Onsager's bound for 38 ions in a round harmonic trap

38 classical point ions move in three dimensions: 10 of kind A (charge q = 1, stiffness s = 1), 25 of kind B (charge q = 2, stiffness s = 4) and 3 of kind C (charge q = 1, stiffness s = 8). A pair at distance r has the energy qq′/r, and the trap gives each particle qsρ²/2, where ρ is its distance from the centre. Enclose the lowest energy E₀.

Bounds are rounded outwards (lower ones down, upper ones up). Percentage gaps come from the printed bounds.

Onsager's idea is to smear each charge over a ball of radius a. By Newton's theorem that can only lower the repulsions, and it adds the self-energy 3q²/(5a). The result is a charged fluid, whose energy is convex in its density, so it can't lie below the fluid's equilibrium.

The fluid. A layer that encloses the charge y balances at ρ³ = y/s, and adds (3/2)(sy²)^(1/3) per unit charge, whose integral is 0.9(sy⁵)^(1/3). Stiffer kinds lie inside, with empty gaps between them.
kind | y | ρ | energy
C | 0 to 3 | 0 to 0.721 | 11.232
B | 3 to 53 | 0.909 to 2.366 | 1059.456
A | 53 to 63 | 3.756 to 3.979 | 224.693
The total is 1295.381.

Smearing also raises a particle's trap energy by (3/10)qsa². The two costs are least at a³ = q/s, when the ball has the fluid's density, and then total 0.9q²/a. The table uses the unrounded a.
kind | a | cost each | cost in all
A | 1 | 0.9 | 9.000
B | 0.7937 | 4.53572 | 113.393
C | 0.5 | 1.8 | 5.400
Subtracting 127.793 gives E₀ ≥ 1167.58.

The best of 300 numerical descents gives 1167.58 ≤ E₀ ≤ 1175.27. Its particles lie at these ρ:
kind | fluid | crystal | 2a | median distance to the nearest particle of any kind
A | 3.76–3.98 | 10 at 3.82–3.83 | 2.00 | 2.23
B | 0.91–2.37 | 1 at 0.87, 24 at 1.78–1.89 | 1.59 | 1.27
C | 0.00–0.72 | 3 at 0.46–0.47 | 1.00 | 0.77

Overlapping balls account for 5.4% of the gap (uncertified, from unrounded values): 64 BB pairs within 1.59, the closest at 1.26 (4.9%); 3 BC pairs within 1.29, the closest at 1.10 (0.1%) and 3 CC pairs within 1.00, the closest at 0.77 (0.4%). The rest is the smeared crystal's energy above the fluid's. Relative to the correlation energy, 120.1, by which the crystal undercuts the 1295.381 of the fluid, the gap is 6.4%. Other shapes, each at its best size, do no better:
smearing | lower bound | gap
hollow spheres | 1161.2 | 12%
Gaussian clouds | 1163.2 | 10%
balls of one radius, 0.785 | 1165.75 | 7.9%

By the virial theorem the trap holds a third of E₀, so in any ground state its energy is between 389.19 and 391.76.